A particle in a polyomino of 16 squares

· A B C D ·
· E F G H I
J K L M N ·
O · · P · ·

A to P are unit squares. Bound the lowest eigenvalue λ of the continuum −∇² in the lettered region, with ψ = 0 on its walls. Then bound the probabilities of some well-occupied squares.

Bounds, including those on probabilities, are rounded outwards (lower ones down, upper ones up). Gaps and the probabilities' ranges come from the printed bounds.

Enlarging the region lowers λ, so the enclosing 6×4 box gives λ ≥ π²(1/36 + 1/16) ≥ 0.8910. Rounding it into a disc of the same area 16 also lowers it (Faber–Krahn), so λ ≥ 2.4048²π/16 ≥ 1.135. Along a wall-to-wall chord of length ℓ, the kinetic energy is at least π²/ℓ² per unit probability. Summed over the axis-parallel chords through a point, 1/ℓ² is 1/25 + 1/16 = 41/400 in G and M; 1/16 + 1/16 = 1/8 in C; 1/25 + 1/9 = 34/225 in E, F, H, K, L and N; 1/16 + 1/9 = 25/144 in A, B and D; 1/25 + 1/4 = 29/100 in J; 1/25 + 1 = 26/25 in I; and no less in O and P. So λ ≥ 41π²/400 ≥ 1.011.

The inscribed 4×3 rectangle ABCDEFGHKLMN gives λ ≤ 25π²/144 ≤ 1.714. A better trial state mixes the normalized ground states of four rectangles, each extended by zero: u₁ on ABCDEFGHKLMN (4×3, level 1.714), u₂ on EFGHI (5×1, level 10.27), u₃ on JKLMN (5×1, level 10.27) and u₄ on CGMP (1×4, level 10.49). Where they overlap, (∫uᵢuⱼ, ∫∇uᵢ·∇uⱼ) is (0.665, 0.994) for u₁u₂; (0.332, 0.497) for u₁u₃; (0.516, 0.638) for u₁u₄; (0.326, 0.331) for u₂u₄; (0.264, 0.268) for u₃u₄. These are rounded to the safe side, and ψ = 100u₁ + 2u₂ + u₃ + 3u₄ has ∫ψ² ≥ 10661.496 and ∫|∇ψ|² ≤ 18171.14, so λ ≤ 1.705.

Hersch's method gives each shared edge its own number p, and adds p∫ψ² over that edge to the energy on one side and −p∫ψ² on the other, which changes nothing in total. Each square then separates into intervals with these Robin coefficients at their ends (∞ at walls), and λ is at least the lowest square's level. The table gives each interval's two coefficients and its ground state, with rounded constants and coordinates measured within the square, and adds up the exact levels, each rounded down.

square | x ends: ground state | y ends: ground state | level ≥
A | (∞, −0.8): sin(0.759x) | (−0.64, ∞): sin(1.00(1−y)) | 0.576 + 1.005 = 1.581
B | (0.8, −0.05): cos(0.751x − 0.82) | (−0.64, ∞): sin(1.00(1−y)) | 0.563 + 1.005 = 1.568
C | (0.05, 0.59): cos(0.740x − 0.067) | (−0.63, ∞): sin(1.02(1−y)) | 0.548 + 1.031 = 1.579
D | (−0.59, ∞): sin(1.06(1−x)) | (−0.85, ∞): sin(0.661(1−y)) | 1.133 + 0.436 = 1.569
E | (∞, −0.76): sin(0.828x) | (0.35, 0.64): cos(0.948y − 0.35) | 0.686 + 0.898 = 1.584
F | (0.76, −0.06): cos(0.726x − 0.81) | (0.5, 0.64): cos(1.02y − 0.46) | 0.526 + 1.036 = 1.562
G | (0.06, 0.62): cos(0.762x − 0.079) | (0.46, 0.63): cos(0.996y − 0.43) | 0.580 + 0.992 = 1.572
H | (−0.62, 2.9): sin(0.521(1−x) + 0.18) | (0.62, 0.85): cos(1.14y − 0.50) | 0.271 + 1.298 = 1.569
I | (−2.9, ∞): sinh(2.88(1−x)) | (∞, ∞): sin(πy) | −8.306 + 9.869 = 1.563
J | (∞, −2.16): sinh(2.10x) | (2.9, ∞): sin(2.44(1−y)) | −4.392 + 5.962 = 1.570
K | (2.16, −0.75): sinh(0.379x + 0.18) | (∞, −0.35): sin(1.31y) | −0.144 + 1.715 = 1.571
L | (0.75, −0.29): sin(0.458x + 0.55) | (∞, −0.5): sin(1.17y) | 0.209 + 1.358 = 1.567
M | (0.29, 0.82): cos(0.983x − 0.29) | (2.9, −0.46): sin(0.774y + 0.26) | 0.965 + 0.598 = 1.563
N | (−0.82, ∞): sin(0.722(1−x)) | (∞, −0.62): sin(1.03y) | 0.520 + 1.057 = 1.577
O | (∞, ∞): sin(πx) | (∞, −2.9): sinh(2.88y) | 9.869 − 8.306 = 1.563
P | (∞, ∞): sin(πx) | (∞, −2.9): sinh(2.88y) | 9.869 − 8.306 = 1.563

Hence λ ≥ 1.562, set by F. Subdividing tightens this. Each row below uses the optimal p on its grid for the lower bound, and Rayleigh–Ritz with piecewise biquadratic functions for the upper one. Graded parts grow as 1:3:5:… from both ends.

parts per side | numbers p | functions | lower | upper | gap/upper | time
1 | 21 | 43 | 1.570 | 1.631 | 3.7% | 6 ms
2 equal | 106 | 213 | 1.585 | 1.624 | 2.4% | 20 ms
4 equal | 468 | 937 | 1.601 | 1.620 | 1.2% | 40 ms
8 equal | 1960 | 3921 | 1.6099 | 1.6183 | 0.52% | 0.2 s
8 graded | 1960 | 3921 | 1.6137 | 1.6176 | 0.24% | 0.1 s
16 graded | 8016 | 16033 | 1.6162 | 1.6174 | 0.074% | 0.7 s

The certificate's 1.562 closes 89% of the gap between Faber–Krahn's 1.135 and the upper bound 1.6174.

Add a potential ±v where the ground state has probability P. As a trial state it gives λ(±v) ≤ λ ± vP, so with λ ≤ 1.6174, Hersch's lower bounds on λ(+v) and λ(−v) confine P.

place | v | λ(+v) ≥ | λ(−v) ≥ | proved range of P | best trial state
G | 0.2 | 1.6642 | 1.5649 | 23.4% to 26.3% | 24.8%
F | 0.2 | 1.6596 | 1.5692 | 21.1% to 24.1% | 22.6%
M | 0.2 | 1.6351 | 1.5948 | 8.8% to 11.3% | 10.1%
L | 0.5 | 1.6529 | 1.5733 | 7.1% to 8.9% | 7.9%